Bounding an observable with 2-RDM conditions: 10 electrons in 7 orbitals of the anion O=C=[C-]Cl with its C2–C3 bond stretched to 1.45 Å

The anion C₂ClO⁻ (SMILES O=C=[C-]Cl, with its heavy atoms numbered from the left), with its C2–C3 bond stretched from 1.24 to 1.45 Å. It lies in the xy plane. Bond lengths in Å: O–C2 1.22. We keep 10 electrons in 7 localized RHF/6-31G orbitals, and freeze the other 28. Filled in the mean field: 1 = sp(O), 2 = σ(C2–C3), 3 = π(O–C2), 4 = sp(C2) − sp(C3), 5 = πz(C2–C3). Empty: 6 = σ*(O–C2–C3), 7 = σ*(C2–C3).

H = Σ h_pq E_pq + ½ Σ (pq|rs)(E_pq E_rs − δ_qr E_ps), where E_pq = a_p†a_q + b_p†b_q, and a and b annihilate up and down electrons. Our bounds are for this finite model, defined by these rounded integrals, with h_pq = h_qp, (pq|rs) = (qp|rs) = (rs|pq) and all others zero. Repulsion integrals under 15 were replaced by their mean field. All energies are in millihartree.
h11 = −4064, h22 = −4206, h33 = −3820, h44 = −3259, h55 = −3313, h66 = −3445, h77 = −3170, h12 = 23, h14 = 15, h17 = −87, h23 = −85, h24 = −80, h26 = 153, h27 = −6, h34 = 63, h36 = −55, h37 = −82, h46 = −105, h47 = −182, h67 = 11
(11|11) = 867, (11|22) = 241, (11|33) = 642, (11|44) = 207, (11|55) = 225, (11|66) = 395, (11|77) = 233, (22|22) = 658, (22|33) = 304, (22|44) = 463, (22|55) = 489, (22|66) = 481, (22|77) = 615, (33|33) = 640, (33|44) = 252, (33|55) = 272, (33|66) = 448, (33|77) = 289, (44|44) = 499, (44|55) = 416, (44|66) = 389, (44|77) = 481, (55|55) = 450, (55|66) = 393, (55|77) = 485, (66|66) = 530, (66|77) = 456, (77|77) = 645
(13|13) = 88, (16|16) = 31, (24|24) = 70, (25|25) = 71, (26|26) = 47, (27|27) = 118, (36|36) = 107, (45|45) = 30, (46|46) = 79, (47|47) = 61, (57|57) = 27, (67|67) = 32
(11|17) = 41, (11|23) = −17, (11|24) = 16, (11|26) = −30, (11|27) = 28, (11|34) = 23, (11|36) = 176, (11|37) = 34, (11|46) = 59, (11|47) = 31, (22|23) = 31, (22|24) = 34, (22|26) = −25, (22|34) = −18, (22|36) = −82, (22|47) = 48, (22|67) = −53, (33|17) = 23, (33|24) = 23, (33|26) = −36, (33|27) = 42, (33|36) = 123, (33|37) = 30, (33|46) = 67, (33|47) = 42, (44|24) = −33, (44|26) = 30, (44|27) = −25, (44|36) = −58, (44|37) = −18, (44|46) = −71, (44|47) = −18, (55|23) = 16, (55|27) = −25, (55|36) = −56, (55|46) = −26, (55|67) = −28, (66|23) = 16, (66|24) = 18, (66|26) = −44, (66|27) = 54, (66|34) = −20, (66|36) = −35, (66|46) = 39, (66|47) = 50, (66|67) = −33, (77|17) = −15, (77|23) = 21, (77|24) = 32, (77|27) = −41, (77|36) = −75, (77|37) = −19, (77|46) = −23, (77|47) = 17, (77|67) = −34
(13|16) = 50, (23|67) = −15, (24|27) = 42, (24|34) = −17, (24|46) = 57, (24|47) = 35, (26|27) = −29, (26|46) = −20, (26|67) = 25, (27|34) = −17, (27|36) = −17, (27|46) = 52, (27|47) = 45, (34|36) = 23, (34|46) = −22, (34|47) = −18, (46|47) = 46

We want two-sided bounds on A = d6, the probability that σ*(O–C2–C3) is doubly occupied, in the lowest singlet. Which conditions matter for it? The variational 2-RDM (two-electron reduced density matrix) lower bound, or bootstrap, is a semidefinite program. Its unknowns are the one- and two-body moments (expectation values), and it minimizes ⟨H⟩ under conditions that the true state meets. The moments that it finds, the minimizer, need not be those of any state. They can be taken real, and averaged over spin rotations and the changes of orbitals' signs that leave H unchanged. We start with the sum rules ⟨N⟩ = 10, ⟨E_pq N⟩ = 10⟨E_pq⟩ and ⟨S²⟩ = 0, and with ⟨O†O⟩ ≥ 0 for every O that removes two electrons (the P condition), adds two (Q) or moves one (G). To bound A, we minimize ⟨A⟩ or ⟨−A⟩ instead, with the ceiling ⟨H⟩ ≤ −20728.59, which is just above the energy of the trial state. At each step we try further conditions, going on to larger ones, up to a limit, if none gains much. We shortlist them by their results, and from that list keep the cheapest that narrows the range at least nine tenths as much as the best. Tables also give the gain in the energy bound.

For orbital 1, say, α1 = a1†a1, β1 = b1†b1, α1′ = 1 − α1, n1 = E11, m1 = 2 − n1, S1 is its spin, and z1, s1 and d1 project on zero, single and double occupation. A configuration lists the number of electrons in each orbital. We compare with a trial state, here the lowest singlet eigenvector, at −20728.600. Its main configurations, with their weights rounded down, are 2222200 95.6%, 2220220 0.95%, 2220211 0.85%, 2202220 0.75%, 2121211 0.34%, 2220202 0.30%. Numbers are computed in floating point unless they are called proved. Proved bounds are rounded outwards. Unproved energies and gains can be off by 1 in their last digit, as we round them so that they add up. Working uses the printed numbers, an expectation value given without working uses the unrounded moments, and a 0 may be a small number rounded.

The trial state has ⟨A⟩ = 0.01879. Adding λA to H, made Hermitian, would change its energy by λ⟨A⟩ − ½χλ² to second order, with χ = 0.0371 per hartree. So actual states with a small extra energy g can shift ⟨A⟩ by about √(2χg). P, Q and G bound the energy by −20730.639, which is g = 2.049 below the ceiling, and that suggests a range of ±0.01233. Diagonalizing H + λA for all λ shows that actual singlet states within that g shift it by −0.01025 and +0.01447 at most.

Step 1. The range is 0.00927 to 0.03519, a width of 0.02592. We always look at the end that is further from the trial state's value. Here that is the upper end, the minimizer of ⟨−A⟩. We show a few of the moments, rounded, in units of 10⁻⁵. We mostly pick ones that differ a lot from the trial state's, or that A or a test below depends on.
moment | meaning | trial state | minimizer
d6 | σ*(O–C2–C3) doubly occupied | 1879 | 3519
d7 | σ*(C2–C3) doubly occupied | 727 | 898
m4 | holes in orbital 4 | 5175 | 7408
n6 | electrons in σ*(O–C2–C3) | 5433 | 8798
z2 | σ(C2–C3) empty | 314 | 502
z5 | πz(C2–C3) empty | 37 | 146
E64² | a pair from orbital 4 to σ*(O–C2–C3) | −19272 | −25787
Against the trial state, the minimizer changes the terms of H that move no electrons by +21.48. Among the others, it saves most on moving a pair from orbital 4 to σ*(O–C2–C3) (−5.15), then a pair from π(O–C2) to σ*(O–C2–C3) (−4.65), then an electron from σ*(O–C2–C3) to σ*(C2–C3) (−2.73).
With K = n6 + n7 electrons excited, ⟨K(K − 1)⟩/⟨K⟩ would be 1 for double excitations alone. It is 0.98 in the trial state and 1.17 in the minimizer, whose excitations come in larger bunches.

In the first two steps we search separately for broken equations ⟨[H, E_pq]⟩ = 0, and may reserve a numbered test for one of them, even if other kinds of test promise more. To find the other numbered tests, we scan thousands of simple inequalities at the minimizer, and pick a few that it breaks, favouring short ones with a large estimated gain.

(1) An eigenstate's energy doesn't change to first order when σ*(O–C2–C3) is rotated into σ*(C2–C3), so ⟨[H, E76]⟩ = 0. We write out the commutator's largest terms, with the moments as plain numbers, and add the others last.
⟨[H, E76]⟩ = ⟨−168 n6 + 46 E64² + 327 E76 + 65 E72E64 + 168 n7 − 46 E74² − 92 E76m4 + …⟩ = −168(0.08798) + 46(−0.25787) + 327(0.03175) + 65(−0.11117) + 168(0.03299) − 46(−0.11253) − 92(0.05573) + 12.649 ≈ −5.246, which is impossible.

Erdahl's T2 condition is ⟨O†O + OO†⟩ ≥ 0 for any sum O of products of a creator followed by two annihilators. The three-body terms cancel.
(2) This tests the amplitude for moving an electron from orbital 4 to σ*(C2–C3) with the T2 operators u = b2†a2a7, v = b2†a2a4 and w = b7†a6a7, writing (u,v) for ⟨u†v + vu†⟩.
(u,u) = ⟨α2β2′α7 + α2′β2α7′⟩ = ⟨α2′ − α2′β2′ − α2′α7 + β2′α7⟩ = 762 − 502 − 718 + 503 = 45
(v,v) = ⟨α2β2′α4 + α2′β2α4′⟩ = ⟨β2′ − α2′β2′ + α2′α4′ − β2′α4′⟩ = 762 − 502 + 190 − 291 = 159
(w,w) = ⟨α6α7β7′ + α6′α7′β7⟩ = ⟨β7 + α6α7 − α6β7 − α7β7⟩ = 1649 + 370 − 953 − 898 = 168
(u,v) = ⟨−a7†a4α2′ + a7†a4β2′⟩ = −(−53) + 61 = 114
(u,w) = ⟨−a2†b7†b2a6⟩ = 81
(v,w) = 0
For O = 2u − v − w, (O,O) = 4(45) + 159 + 168 − 4(114) − 4(81) + 2(0) = −273, which is impossible. The trial state gives 160.

(3) The spin of σ(C2–C3) can couple to πz(C2–C3) only while that holds one electron, and S2·S5 is −¾ in a singlet and ¼ in a triplet. So S2·S5 ≤ ¼ s5.
⟨¼ s5 − S2·S5⟩ = ¼(8) − 18 = −16, which is impossible. The trial state gives 0.

T1 is like T2, but for products of three annihilators. Three sets in braces give the orbitals for each of O's three factors. Doublet or quartet limits O to that spin. The Brillouin conditions are ⟨[H, E_pq]⟩ = 0, which holds in any eigenstate. The stability condition is ⟨[O†, [H, O]]⟩ ≥ 0 for every combination O of the E_pq, which keeps N and S and so can't lower the energy.
A condition's cost is its number of Lagrange multipliers: one for an equation or inequality, and r(r + 1)/2 for each spin block with r rows, which makes 3724 for P, Q and G.
To search for good orbitals for a type of condition, we estimate the gains of many choices for the end that we look at, solve with up to three of the most promising, and list the best for that end. Other candidates may just take the orbitals of a numbered test. In all we solve with 14 conditions, and list 10. From a long list like this one we also drop some at random, but never the best of all for that end.
condition | cost | energy gain | least ⟨A⟩ | greatest ⟨A⟩ | width
(3) alone | 1 | 0.046 | 0.00940 | 0.03514 | 0.02574
(1) alone | 1 | 0.000 | 0.00961 | 0.03420 | 0.02459
(2) with any coefficients | 6 | 0.055 | 0.00937 | 0.03493 | 0.02556
Brillouin conditions | 21 | 0.000 | 0.00984 | 0.03371 | 0.02387
(3) for every choice of orbitals | 42 | 0.050 | 0.00941 | 0.03514 | 0.02573
T2 on {2,7}†{2,6}{4,7} | 172 | 0.091 | 0.00946 | 0.03453 | 0.02507
quartet T2 on {2,3,4,6,7}†{2,6,7}{4,6,7} | 465 | 1.283 | 0.01226 | 0.02785 | 0.01559
T1 on {2,6}{2,3,4,7}{3,4,6,7} | 573 | 0.480 | 0.01005 | 0.03265 | 0.02260
T2 on {2,4,6,7}†{2,6}{4,7} | 664 | 0.668 | 0.01082 | 0.03186 | 0.02104
stability condition | 1225 | 0.000 | 0.00927 | 0.03519 | 0.02592
The Brillouin conditions close 0% of the energy gap, and 8% of the range. We keep quartet T2 on {2,3,4,6,7}†{2,6,7}{4,6,7}.

Step 2. We look at the upper end, the minimizer of ⟨−A⟩. The unit is now 10⁻⁴.
moment | meaning | trial state | minimizer
d6 | σ*(O–C2–C3) doubly occupied | 188 | 278
m4 | holes in orbital 4 | 517 | 653
n6 | electrons in σ*(O–C2–C3) | 543 | 750
z5 | πz(C2–C3) empty | 4 | 10
E64² | a pair from orbital 4 to σ*(O–C2–C3) | −1927 | −2350

(4) W = S5·S6 − S2·S5 vanishes unless πz(C2–C3) has an unpaired electron. If only orbital 6 has one too, W ≥ −¾, and if only 2 has, W ≥ −¼. If both have, W is 0 in the quartet and ±½√3 in the doublets. So, rounding down, W ≥ −⅞ s5.
⟨⅞ s5 + S5·S6 − S2·S5⟩ = ⅞(1) + (−4) − 3 ≈ −6.1, which is impossible. The trial state gives 0.

(5) The spin of πz(C2–C3) can't pair fully with σ*(O–C2–C3) and σ*(C2–C3) at once. They have spin j ≤ 1, and its product with a spin ½ is at least −(j + 1)/2. So S5·(S6 + S7) ≥ −s5.
⟨s5 + S5·S6 + S5·S7⟩ = 1 + (−4) + 0 = −3, which is impossible. The trial state gives 0.

T2′ extends T2 by letting each of its two squares add its own single annihilators, on any of the same orbitals, to O. Braces limit O to some orbitals. We can ask that a few orbitals have a positive reduced density matrix, with only the electron numbers and spins that the other orbitals can complete. Its higher moments are new unknowns, shared with any other condition on those orbitals.
We solve with 14 conditions, and list 8.
condition | cost | energy gain | least ⟨A⟩ | greatest ⟨A⟩ | width
(4) alone | 1 | 0.050 | 0.01246 | 0.02756 | 0.01510
Brillouin conditions | 21 | 0.009 | 0.01282 | 0.02689 | 0.01407
T2 on {5}†{2,5}{5,6} | 34 | 0.053 | 0.01248 | 0.02756 | 0.01508
density matrix of {5,6,7} | 91 | 0.191 | 0.01284 | 0.02634 | 0.01350
(4) for every choice of orbitals | 210 | 0.053 | 0.01249 | 0.02755 | 0.01506
density matrix of {2,4,6,7} | 507 | 0.367 | 0.01375 | 0.02485 | 0.01110
doublet T2 on {5,7}†{2,4,6}{5,6,7} | 595 | 0.037 | 0.01239 | 0.02759 | 0.01520
T2′ on {4,5,6} | 606 | 0.057 | 0.01249 | 0.02753 | 0.01504
We keep the density matrix of {2,4,6,7}.

Step 3. We look at the upper end, the minimizer of ⟨−A⟩. The unit is now 10⁻⁵.
moment | meaning | trial state | minimizer
d6 | σ*(O–C2–C3) doubly occupied | 1879 | 2485
m4 | holes in orbital 4 | 5175 | 6099
n6 | electrons in σ*(O–C2–C3) | 5433 | 6836
z5 | πz(C2–C3) empty | 37 | 60
E64² | a pair from orbital 4 to σ*(O–C2–C3) | −19272 | −22192

(6) W = 3 S5·S7 + 2 S5·S6 vanishes unless πz(C2–C3) has an unpaired electron. If only orbital 7 has one too, W ≥ −9/4, and if only 6 has, W ≥ −3/2. If both have, W is 5/4 in the quartet and −5/4 ± ½√7 in the doublets. So, rounding down, W ≥ −(21/8) s5.
⟨(21/8) s5 + 3 S5·S7 + 2 S5·S6⟩ = (21/8)(6) + 3(−4) + 2(−25) ≈ −46, which is impossible. The trial state gives 0.

(7) X = β5′ + α6 − α5′ takes integer values, so X(X − 1) ≥ 0.
⟨½X(X − 1)⟩ = ⟨α5′ − α5′β5′ − α5′α6 + β5′α6⟩ = 63 − 60 − 47 + 30 = −14, which is impossible. The trial state gives 0.

We solve with 25 conditions, and list 10.
condition | cost | energy gain | least ⟨A⟩ | greatest ⟨A⟩ | width
(7) alone | 1 | 0.042 | 0.01402 | 0.02453 | 0.01051
density matrix of {5,6} | 15 | 0.042 | 0.01402 | 0.02453 | 0.01051
Brillouin conditions | 21 | 0.003 | 0.01419 | 0.02429 | 0.01010
doublet T2 on {5}†{5}{2,3,4,6,7} | 55 | 0.019 | 0.01383 | 0.02466 | 0.01083
density matrix of {5,6,7} | 91 | 0.095 | 0.01427 | 0.02392 | 0.00965
(6) for every choice of orbitals | 210 | 0.048 | 0.01403 | 0.02447 | 0.01044
density matrix of {4,5,6,7} | 507 | 0.106 | 0.01434 | 0.02378 | 0.00944
quartet T2 on {2,3,4,5,7}†{2,4,5,6,7}{3,4,5,6,7} | 2850 | 0.139 | 0.01476 | 0.02365 | 0.00889
all of T1 | 6958 | 0.080 | 0.01444 | 0.02425 | 0.00981
T2 on {2,3,4,6,7} | 9150 | 0.192 | 0.01517 | 0.02309 | 0.00792
We keep T2 on {2,3,4,6,7}.

For comparison, we add whole conditions to P, Q and G in place of ours.
condition | cost | energy gap | width | width with the Brillouin conditions too
all of T1 | 6958 | 0.931 | 0.01743 | 0.01599
all of T2′ | 74781 | 0.020 | 0.00300 | 0.00273

For the conditions that we kept, the Lagrange multipliers write A and −A as constants plus terms with nonnegative expectation values (sum-of-squares certificates, too long to print). Rounding them and the trial state, checking in exact arithmetic and rounding the result outwards proves 0.01516 ≤ ⟨A⟩ ≤ 0.02310.